Building Bazley's bound for ¹Σ⁺, ³Σ⁺ and ³Π in BeH₃⁵⁺ (line, R = 2.5 bohr)

Two electrons move in the continuum around fixed nuclei: H(1), Be, H(2) and H(3) lie on a line in that order, with spacing R, where R = 2.5. In atomic units Ĥ = h₁ + h₂ + 1/r₁₂, with h = −∇²/2 − 1/r_H(1) − 4/r_Be − 1/r_H(2) − 1/r_H(3). Energies omit the nuclear repulsion, 1/2.5 + 2·4/2.5 + 1/5 + 4/5 + 1/7.5 ≈ 4.733. The point group is C∞v, of whose rotations about the z axis only multiples of 45° are used to sort the states. In each of the sectors ¹Σ⁺ (totally symmetric), ³Σ⁺ and ³Π (transforming like x), the levels are E₀ ≤ E₁ ≤ …, with each multiplet counted once. Which configurations carry the lower bound on E₀?

Bounds are rounded outwards (lower ones down, upper ones up). Gaps and percentages come from the printed numbers.

The states of h below −1.58 are counted by the eigenvalues above 1 of its Birman–Schwinger kernel. Expanding that in 1540 Sturmians, with a bound on the rest, shows that eigenvalue number 16 is at most 0.958, so there are only 15: 7×σ + 3×π + δ. Gaussian orbitals |i⟩ approximate those, and 7×σ + 3×π + δ more, marked °, allow for correlation. Bounds on their residuals prove h ≥ Σ eᵢ|i⟩⟨i| − 1.58(1 − P), where P projects on all 30. These are the main ones used below, with their radius about the centre of charge, their mean inverse distance from each kind of centre (which shows where they sit) and their e:

orbital | √⟨r²⟩ | ⟨1/r_H(1)⟩ | ⟨1/r_Be⟩ | ⟨1/r_H(2)⟩ | ⟨1/r_H(3)⟩ | e
1σ | 0.835 | 0.40 | 4.00 | 0.40 | 0.20 | −9.003
2σ | 1.39 | 0.35 | 0.91 | 0.64 | 0.24 | −3.146
3σ | 2.03 | 0.57 | 0.96 | 0.34 | 0.18 | −3.026
1π | 1.50 | 0.38 | 1.02 | 0.38 | 0.20 | −2.954
4σ | 2.3 | 0.25 | 0.55 | 1.05 | 0.39 | −2.359
5σ | 3.1 | 1.07 | 0.56 | 0.27 | 0.17 | −2.129
2π | 2.4 | 0.32 | 0.49 | 0.47 | 0.24 | −1.868
3π | 3.1 | 0.38 | 0.51 | 0.29 | 0.18 | −1.681
7σ | 3.3 | 0.28 | 0.48 | 0.34 | 0.34 | −1.654
4π° | 2.4 | 0.34 | 0.78 | 0.36 | 0.21 | −1.070
9σ° | 2.7 | 0.53 | 0.66 | 0.74 | 0.28 | −0.904
10σ° | 2.8 | 0.72 | 0.78 | 0.35 | 0.21 | −0.793
5π° | 1.9 | 0.39 | 1.07 | 0.39 | 0.20 | −0.564
6π° | 1.1 | 0.39 | 2.67 | 0.40 | 0.20 | 2.329
14σ° | 1.1 | 0.40 | 6.22 | 0.40 | 0.20 | 5.204

Without repulsion a configuration has its bare energy, the sum of its e. A state with an electron outside P is only known to lie above −9.003 − 1.58 = −10.583, a ceiling on every bound from these orbitals. Bazley's projection restores part of the repulsion: by Cauchy–Schwarz, 1/r₁₂ is at least the operator that is (Q r₁₂ Q)⁻¹ on a set Q of configurations and 0 elsewhere, so that replacement lowers every level. A bound is set either by an eigenvalue of the matrix inside Q or by something left outside. Q starts from the lowest configuration. Each later step adds the lowest one outside if that holds the bound down, and otherwise the one that gains most at that step. The first few give a certificate: with their bare energies D on a diagonal and a rounded matrix M ≥ Q r₁₂ Q, completing squares in D + M⁻¹ − x leaves as many negative ones as there are eigenvalues below x. That is done with the exact M⁻¹ and shown rounded, without terms under 0.0005, and rounding M and x can leave it a little below the table's row for the same configurations. The conclusions use each table's last row, and not these short certificates.

¹Σ⁺ has 14·15/2 (σ⊗σ) + 6·7/2 (π⊗π) + 2·3/2 (δ⊗δ) = 129 configurations. From above, 128 correlated Gaussians give −15.6557, which leaves 2.3503 to recover from bare (1σ)².

added to Q | its bare energy | bound set by | E₀ ≥ | recovered
(1σ)² | −9.003 − 9.003 = −18.006 | Q's matrix | −16.177 | 77.8%
1σ 14σ° | −9.003 + 5.204 = −3.799 | Q's matrix | −16.133 | 79.7%
1σ 3σ | −9.003 − 3.026 = −12.029 | Q's matrix | −16.085 | 81.7%
1σ 10σ° | −9.003 − 0.793 = −9.796 | Q's matrix | −16.058 | 82.9%
1σ 7σ | −9.003 − 1.654 = −10.657 | Q's matrix | −16.031 | 84.0%
1σ 4σ | −9.003 − 2.359 = −11.362 | Q's matrix | −16.011 | 84.9%
1σ 2σ | −9.003 − 3.146 = −12.149 | Q's matrix | −15.994 | 85.6%
all 129 |  | Q's matrix | −15.817 | 93.1%

For the first three, with x = −16.087:

rows of M | rows of M⁻¹, to four decimals | diagonal of D + M⁻¹ − x
0.547  −0.099  −0.142 | 1.9353  0.3120  0.1952 | 0.0163
−0.099  0.673  −0.094 | 0.3120  1.5488  0.1219 | 13.8368
−0.142  −0.094  1.558 | 0.1952  0.1219  0.6670 | 4.7250

The quadratic form is about 13.837(v₂ + 0.023v₁ + 0.009v₃)² + 4.724(v₃ + 0.041v₁)² + 0.0014v₁². Outside Q nothing is below 1σ 2σ at −12.149, so E₀ ≥ −16.087, against the table's −16.085.

³Σ⁺ has 14·13/2 (σ⊗σ) + 6·5/2 (π⊗π) + 2·1/2 (δ⊗δ) = 107 configurations. From above, 256 correlated Gaussians give −11.4418, which leaves 0.7072 to recover from bare 1σ 2σ.

added to Q | its bare energy | bound set by | E₀ ≥ | recovered
1σ 2σ | −9.003 − 3.146 = −12.149 | 1σ 3σ | −12.029 | 17.0%
1σ 3σ | −9.003 − 3.026 = −12.029 | Q's matrix | −11.498 | 92.1%
1σ 4σ | −9.003 − 2.359 = −11.362 | Q's matrix | −11.490 | 93.2%
1σ 7σ | −9.003 − 1.654 = −10.657 | Q's matrix | −11.484 | 94.0%
1σ 5σ | −9.003 − 2.129 = −11.132 | Q's matrix | −11.480 | 94.6%
1σ 9σ° | −9.003 − 0.904 = −9.907 | Q's matrix | −11.476 | 95.2%
1σ 10σ° | −9.003 − 0.793 = −9.796 | Q's matrix | −11.473 | 95.6%
all 107 |  | Q's matrix | −11.449 | 99.0%

For the first three, with x = −11.491:

rows of M | rows of M⁻¹, to four decimals | diagonal of D + M⁻¹ − x
1.513  −0.085  −0.425 | 0.6939  0.0241  0.1127 | 0.0359
−0.085  1.585  0.184 | 0.0241  0.6370  −0.0415 | 0.0990
−0.425  0.184  2.578 | 0.1127  −0.0415  0.4094 | 0.5384

The quadratic form is about 0.538(v₃ + 0.209v₁ − 0.077v₂)² + 0.0958(v₂ + 0.342v₁)² + 0.0011v₁². Outside Q nothing is below 1σ 5σ at −11.132, so E₀ ≥ −11.491, against the table's −11.490.

³Π has 14·6 (σ⊗π) + 6·2 (π⊗δ) = 96 configurations. From above, 256 correlated Gaussians give −11.1060, which leaves 0.8510 to recover from bare 1σ 1π.

added to Q | its bare energy | bound set by | E₀ ≥ | recovered
1σ 1π | −9.003 − 2.954 = −11.957 | Q's matrix | −11.198 | 89.2%
1σ 3π | −9.003 − 1.681 = −10.684 | Q's matrix | −11.179 | 91.4%
1σ 4π° | −9.003 − 1.070 = −10.073 | Q's matrix | −11.163 | 93.3%
1σ 6π° | −9.003 + 2.329 = −6.674 | Q's matrix | −11.155 | 94.2%
3σ 1π | −3.026 − 2.954 = −5.980 | Q's matrix | −11.151 | 94.7%
1σ 5π° | −9.003 − 0.564 = −9.567 | Q's matrix | −11.148 | 95.1%
3σ 6π° | −3.026 + 2.329 = −0.697 | Q's matrix | −11.147 | 95.2%
all 96 |  | Q's matrix | −11.116 | 98.8%

For the first three, with x = −11.164:

rows of M | rows of M⁻¹, to four decimals | diagonal of D + M⁻¹ − x
1.317  −0.388  −0.229 | 0.8266  0.1484  0.1358 | 0.0336
−0.388  2.736  −0.629 | 0.1484  0.4194  0.1430 | 0.8994
−0.229  −0.629  2.082 | 0.1358  0.1430  0.5385 | 1.6295

The quadratic form is about 1.629(v₃ + 0.083v₁ + 0.088v₂)² + 0.887(v₂ + 0.154v₁)² + 0.0013v₁². Outside Q nothing is below 1σ 2π at −10.871, so E₀ ≥ −11.164, against the table's −11.163.

Taking out of the full Q every configuration with an orbital of one symmetry lowers the bounds by:

orbitals | ¹Σ⁺ | ³Σ⁺ | ³Π
σ | 2.189 (to bare (1σ)²) | 0.700 (to bare 1σ 2σ) | 0.841 (to bare 1σ 1π)
π | 0.067 | 0.005 | 0.841 (to bare 1σ 1π)
δ | under 0.001 | under 0.001 | 0.009

The full bounds took 23 s. In the vector that attains each (uncertified), the slack comes from the projected repulsion and from replacing h by e. Those two parts reach from the unrounded bound up to that vector's own true energy, and so need not add up to the gap to the Gaussians' upper bound. That gap is also given relative to the ionization energy (the ion's ground energy, from a separate trial function, less this level's upper bound: −9.000 + 15.655 = 6.655 for ¹Σ⁺, −9.000 + 11.441 = 2.441 for ³Σ⁺, −9.000 + 11.106 = 2.106 for ³Π).

sector | leading weights | true − projected repulsion | ⟨h₁ + h₂⟩ − bare | gap
¹Σ⁺ | (1σ)² 0.988, 1σ 3σ 0.0052 | 2.2576 − 2.0941 = 0.1635 | 0.0115 | 0.1613 (2.4%)
³Σ⁺ | 1σ 2σ 0.785, 1σ 3σ 0.122, 1σ 4σ 0.076 | 0.6058 − 0.6030 = 0.0028 | 0.0048 | 0.0072 (0.29%)
³Π | 1σ 1π 0.951, 1σ 3π 0.035, 1σ 4π° 0.0064 | 0.7765 − 0.7706 = 0.0059 | 0.0073 | 0.0100 (0.47%)